Stacking of close-packed layers, with J₁, J₂, J₃ and K

An infinite stack of close-packed layers has each layer in position A, B or C, unlike the one below. Let σᵢ = +1 if the step to layer i is A→B, B→C or C→A, and −1 otherwise. The energy is the sum over i of w = −J₁σᵢ₋₁σᵢ − J₂σᵢ₋₂σᵢ − J₃σᵢ₋₃σᵢ − Kσᵢ₋₅σᵢ₋₄σᵢ₋₁σᵢ. Bound the least energy per layer, E₀, over all sequences, for (J₁, J₂, J₃, K) = (7, −2, −7, 7), (1, −1, −1, −1) and (−1, −1, −1, 1).

Call a layer h if its two neighbours have the same position, and c otherwise. Then σ changes sign exactly at the h layers, so the letters fix every term. A sequence is a walk v → v′ on 16 states, the last four symbols, and w(x) is the cost of appending x. For any function u, u(v′) − u(v) telescopes, so E₀ ≥ min [w + u(v′) − u(v)] over all steps. Any cycle's mean cost is an upper bound, and the best u reaches the minimum mean cycle.

For (7, −2, −7, 7), no step is cheaper than appending c to ccch, so E₀ ≥ −7 − 2 − 7 − 7 = −23. Howard's policy iteration chooses one step p from each state, at first the cheapest. It keeps the best cycle, reroutes the states that miss it, and solves u(v) = w − (cycle mean) + u(v′) along p. The next round takes the steps of least w + u(v′). The table gives each round's p, after rerouting, and its u.

v | w(c) | w(h) | p₁ | u₁ | p₂ | u₂
cccc | −5 | 5 | h | 19 | h | 19
ccch | −23 | 23 | c | 0 | c | 0
cchc | −19 | 19 | c | 9 | c | 9
cchh | −9 | 9 | c | 19 | c | 19
chcc | −5 | 5 | c | 14 | c | 14
chch | −23 | 23 | c | 14 | c | 14
chhc | −19 | 19 | c | 14 | c | 14
chhh | −9 | 9 | c | 33 | c | 33
hccc | 9 | −9 | h | 5 | h | 5
hcch | −9 | 9 | c | 14 | c | 14
hchc | −5 | 5 | c | 23 | c | 23
hchh | 5 | −5 | h | 42 | c | 33
hhcc | 9 | −9 | h | 19 | h | 19
hhch | −9 | 9 | c | 28 | c | 28
hhhc | −5 | 5 | c | 28 | c | 28
hhhh | 5 | −5 | c | 47 | c | 47

Gaps are relative to the full range of the energy per layer, from the minimum to the maximum mean cycle, 25.
Round 1: repeating (ccch) = 8H gives E₀ ≤ −14. The worst step, hchh → chhc, gives E₀ ≥ 5 + 14 − 42 = −23, a gap of 36%.
Round 2: repeating (ccch) = 8H gives E₀ ≤ −14. Take u = u₂. Then no excess Δ = w + u(v′) − u(v) + 14 is negative:

v | u | Δ(c) | Δ(h)
cccc | 19 | 9 | 0
ccch | 0 | 0 | 56
cchc | 9 | 0 | 38
cchh | 19 | 0 | 37
chcc | 14 | 0 | 19
chch | 14 | 0 | 56
chhc | 14 | 0 | 47
chhh | 33 | 0 | 37
hccc | 5 | 37 | 0
hcch | 14 | 0 | 28
hchc | 23 | 0 | 10
hchh | 33 | 0 | 9
hhcc | 19 | 9 | 0
hhch | 28 | 0 | 28
hhhc | 28 | 0 | 19
hhhh | 47 | 0 | 9

Δ vanishes along ccch → cchc → chcc → hccc → ccch, which repeats (ccch), the polytype 8H with layers ABCABACB, so E₀ = (J₃ − J₁ − 2K)/2 = −14. No other cycle ties. A cheapest fault, …(ccch) cchccch (ccch)…, pays 19 on chcc → hcch. Now vary K alone. As E₀ is concave, certificates at the crossings and limits (not shown) prove the whole table.

a ground state | E₀ | range
(cchchhch) = 8H | K − 1 | K ≤ −29/2
(cchch) = 15R | (3K − 34)/5 | −29/2 ≤ K ≤ −12
(cch) = 6H | (K − 30)/3 | −12 ≤ K ≤ 9/4
(ccch) = 8H | −7 − K | K ≥ 9/4

For (1, −1, −1, −1), no step is cheaper than appending c to hcch, so E₀ ≥ −1 − 1 − 1 − 1 = −4.

v | w(c) | w(h) | p₁ | u₁ | p₂ | u₂
cccc | 2 | −2 | h | 0 | h | 0
ccch | −2 | 2 | c | 0 | c | 0
cchc | 0 | 0 | c | 0 | c | 0
cchh | 0 | 0 | c | 8 | c | 0
chcc | 2 | −2 | h | −2 | h | −2
chch | −2 | 2 | c | −2 | c | −2
chhc | 0 | 0 | c | 6 | h | −2
chhh | 0 | 0 | c | 6 | c | 2
hccc | 0 | 0 | c | 2 | c | 2
hcch | −4 | 4 | c | −2 | c | −2
hchc | −2 | 2 | c | −2 | c | −2
hchh | −2 | 2 | c | 6 | c | −2
hhcc | 0 | 0 | c | 4 | h | 0
hhch | −4 | 4 | c | −4 | c | −4
hhhc | −2 | 2 | c | 4 | h | 0
hhhh | −2 | 2 | c | 4 | c | 0

Gaps are relative to the full range, 4.
Round 1: repeating (chc) = 6H gives E₀ ≤ −2. The worst step, chhc → hhch, gives E₀ ≥ −4 − 6 = −10, a gap of 200%.
Round 2: repeating (chc) = 6H gives E₀ ≤ −2. Take u = u₂. Then no excess Δ = w + u(v′) − u(v) + 2 is negative:

v | u | Δ(c) | Δ(h)
cccc | 0 | 4 | 0
ccch | 0 | 0 | 4
cchc | 0 | 0 | 0
cchh | 0 | 0 | 4
chcc | −2 | 8 | 0
chch | −2 | 0 | 4
chhc | −2 | 4 | 0
chhh | 2 | 0 | 0
hccc | 2 | 0 | 0
hcch | −2 | 0 | 8
hchc | −2 | 0 | 4
hchh | −2 | 0 | 8
hhcc | 0 | 4 | 0
hhch | −4 | 0 | 8
hhhc | 0 | 0 | 0
hhhh | 0 | 0 | 4

Δ vanishes along hcch → cchc → chcc → hcch, which repeats (cch), the polytype 6H with layers ABCACB, so E₀ = (J₂ + 3J₃ + K − J₁)/3 = −2. Other cycles, such as (cchch) = 15R, have no excess either. In all, 6 steps on 5 states lie on such cycles. The largest eigenvalue of their adjacency matrix is the root 1.1939 of x⁵ − x² − 1, whose logarithm, 0.177, is the residual entropy per layer. Now vary J₂ alone.

a ground state | E₀ | range
(ch) = 4H | 1 + J₂ | J₂ ≤ −6
(cchch) = 15R | (3J₂ − 7)/5 | −6 ≤ J₂ ≤ −1
(cch) = 6H | (J₂ − 5)/3 | −1 ≤ J₂ ≤ 4/5
(cccchhhh) = 24R | (−2 − J₂)/2 | 4/5 ≤ J₂ ≤ 4
(c) = 3C | 1 − J₂ | J₂ ≥ 4

For (−1, −1, −1, 1), no step is cheaper than appending h to hccc, so E₀ ≥ −1 − 1 − 1 − 1 = −4.

v | w(c) | w(h) | p₁ | u₁
cccc | 2 | −2 | h | 2
ccch | −2 | 2 | c | 2
cchc | 0 | 0 | h | 2
cchh | 0 | 0 | c | 6
chcc | 2 | −2 | h | 4
chch | −2 | 2 | c | 0
chhc | 0 | 0 | c | 4
chhh | 0 | 0 | c | 4
hccc | 4 | −4 | h | 0
hcch | 0 | 0 | c | 4
hchc | 2 | −2 | h | 0
hchh | 2 | −2 | h | 4
hhcc | 4 | −4 | h | 2
hhch | 0 | 0 | c | 2
hhhc | 2 | −2 | h | 2
hhhh | 2 | −2 | c | 6

Round 1: repeating (ch) = 4H gives E₀ ≤ −2. Take u = u₁. Then no excess Δ = w + u(v′) − u(v) + 2 is negative:

v | u | Δ(c) | Δ(h)
cccc | 2 | 4 | 0
ccch | 2 | 0 | 8
cchc | 2 | 4 | 0
cchh | 6 | 0 | 0
chcc | 4 | 0 | 0
chch | 0 | 0 | 8
chhc | 4 | 0 | 0
chhh | 4 | 0 | 4
hccc | 0 | 8 | 0
hcch | 4 | 0 | 4
hchc | 0 | 8 | 0
hchh | 4 | 4 | 0
hhcc | 2 | 4 | 0
hhch | 2 | 0 | 4
hhhc | 2 | 4 | 0
hhhh | 6 | 0 | 0

Δ vanishes along hhhh → hhhh, which repeats (h), the polytype 2H with layers AB, so E₀ = J₁ − J₂ + J₃ − K = −2. The only other such cycle, (ch) = 4H, shares no state with it, so there is no residual entropy. Now vary J₃ alone.

a ground state | E₀ | range
(h) = 2H | J₃ − 1 | J₃ ≤ −1
(ch) = 4H | −2 | −1 ≤ J₃ ≤ 1
(chhh) = 8H | (−3 − J₃)/2 | 1 ≤ J₃ ≤ 7/3
(chh) = 9R | (−1 − 3J₃)/3 | J₃ ≥ 7/3